Rydberg blockade on a 19-site patch of the kagome lattice, at detuning Δ = 0

19 atoms sit on a triangular grid of spacing 1 (dots are empty):
 .   .   1   .   .   .
   2   3   4   .   .
 .   5   .   6   .   7
   8   9  10  11  12
13   .  14   .  15   .
   .   .  16  17  18
 .   .   .  19   .   .
A radius of 1.9 blockades 48 pairs. No such pair may be doubly excited. In units of half the Rabi frequency, H = −Σ σˣᵢ − Δk on the allowed configurations, where k counts excited atoms and Δ = 0. Bound the lowest energy E₀.

Bounds, including those on Hψ/ψ, ⟨k⟩ and the cliques' levels, are rounded outwards (lower ones down, upper ones up). Widths come from the printed bounds.

Keeping the blockade only inside the cliques {1}, {2,5,8}, {3,4,6}, {7,11,12}, {9,13}, {10,14,16}, {15}, {17,18,19} enlarges the space, which can only lower the energy. Each clique is then a superatom whose drive grows as √size, with lowest level −√3 > −1.733, −√2 > −1.415 and −√1 = −1, so E₀ ≥ −5×1.733 − 1.415 − 2×1 = −12.08.

Off-diagonal elements are ≤ 0, so E₀ ≥ min Hψ/ψ for any ψ > 0 (Barta). The N(k) configurations with k excitations leave at most F(k) atoms free to be excited. Take ψ = 0.65ᵏ. Then Hψ/ψ (last column) is lowest for an excited set that leaves the most free:
k | N | such a set | its free atoms | F | −k/0.65 − 0.65F ≥
0 | 1 | {} | {1…19} | 19 | −12.35
1 | 19 | {7} | {1…6,8,9,10,13…19} | 16 | −11.94
2 | 123 | {7,13} | {1…6,10,14…19} | 13 | −11.53
3 | 341 | {1,5,13} | {6,7,11,12,14…19} | 10 | −11.12
4 | 427 | {1,5,6,7} | {13…19} | 7 | −10.71
5 | 239 | {1,5,6,7,13} | {14…19} | 6 | −11.6
6 | 67 | {1,5,6,7,13,14} | {15,18,19} | 3 | −11.19
7 | 12 | {1,5,6,7,13,14,15} | {19} | 1 | −11.42
8 | 1 | {1,5,6,7,13,14,15,19} | {} | 0 | −12.31
So this ψ gives E₀ ≥ −12.35. From above, ψ = 0.55ᵏ weights the rows by N×0.3025ᵏ, mostly k = 0 (3.2%), k = 1 (18.1%), k = 2 (35.5%), k = 3 (29.8%), k = 4 (11.3%) and k = 5 (1.9%). The unrounded weights give ⟨k⟩ ≥ 2.343, so E₀ ≤ −(2/0.55)⟨k⟩ ≤ −8.52.

Now let ψ be any function of k. Barta gives E₀ ≥ −11.21 if every ratio r(k) = ψ(k+1)/ψ(k) has F(k)r(k) ≤ 11.21 − k/r(k−1). Rounding each down:
  r(0) = 11.21/19 → 0.59
  r(1) = (11.21 − 1/0.59)/16 → 0.5946
  r(2) = (11.21 − 2/0.5946)/13 → 0.6035
  r(3) = (11.21 − 3/0.6035)/10 → 0.6238
  r(4) = (11.21 − 4/0.6238)/7 → 0.6853
  r(5) = (11.21 − 5/0.6853)/6 → 0.6523
  r(6) = (11.21 − 6/0.6523)/3 → 0.6705
  r(7) = (11.21 − 7/0.6705)/1 → 0.77
and finally 11.21 − 8/0.77 ≈ 0.82 ≥ 0. This is a tridiagonal eigenproblem with squared off-diagonals (k+1)F(k) = 19, 32, 39, 40, 35, 36, 21, 8. Rayleigh's upper bound replaces F(k) by its mean (k+1)N(k+1)/N(k), giving 19, 2²×123/19 ≈ 25.9, 3²×341/123 ≈ 25.0, 4²×427/341 ≈ 20.0, 5²×239/427 ≈ 14.0, 6²×67/239 ≈ 10.1, 7²×12/67 ≈ 8.78, 8²×1/12 ≈ 5.33.

Or each excited atom brings its own factor:
atoms | neighbours | factor | true occupation ≈
7, 13 | 7: {11,12} | 0.72 | 0.39
1, 19 | 1: {2,3,4} | 0.72 | 0.26
2, 18 | 2: {1,3,5,8} | 0.54 | 0.12
4, 16 | 4: {1,3,5,6,10} | 0.54 | 0.08
8, 12 | 8: {2,5,9,13,14} | 0.45 | 0.04
3, 17 | 3: {1,2,4,5,6,9} | 0.45 | 0.04
5, 15 | 5: {2,3,4,8,9,10} | 0.72 | 0.20
6, 14 | 6: {3,4,9,10,11,12} | 0.72 | 0.24
9, 11 | 9: {3,5,6,8,10,13,14} | 0.54 | 0.03
10 | 10: {4,5,6,9,11,14,15,16} | 0.45 | 0.03
Of the 1230 configurations, none is worse than the first of these three:
  none excited, all free: −8×0.72 − 6×0.54 − 5×0.45 ≥ −11.250
  {3,8,10,12,17} excited, none free: −5/0.45 ≥ −11.112
  {2,4,9,11,16,18} excited, none free: −6/0.54 ≥ −11.112
So E₀ ≥ −11.250, against −12.35 with one factor.

Barta's and Rayleigh's bounds, each optimized separately, with parameters counted after symmetry and widths relative to the 8.9444 that driving provably gains:
  ψ(k), from the two tridiagonal eigenvalues (8 parameters): [−11.2086, −8.5708], 29%
  a factor per excited atom (10 parameters): [−11.1804, −8.8769], 26%
  × a function of k (17 parameters): [−10.2767, −8.8959], 15%
  × a factor per free atom (26 parameters, 0.2 s): [−9.1853, −8.9394], 2.7%
  × pair factors at distance 2 in the blockade graph (61 parameters, 0.8 s): [−9.0145, −8.9435], 0.79%
  eigenvector (all 1230 configurations): [−8.9445, −8.9444]

Eigenvectors also give E₀ ≥ −8.2945 at Δ = −0.25 and −9.7179 at 0.25. By concavity in Δ, the ground state's ⟨k⟩ lies between 4(8.9444 − 8.2945) = 2.5996 and 4(9.7179 − 8.9444) = 3.094.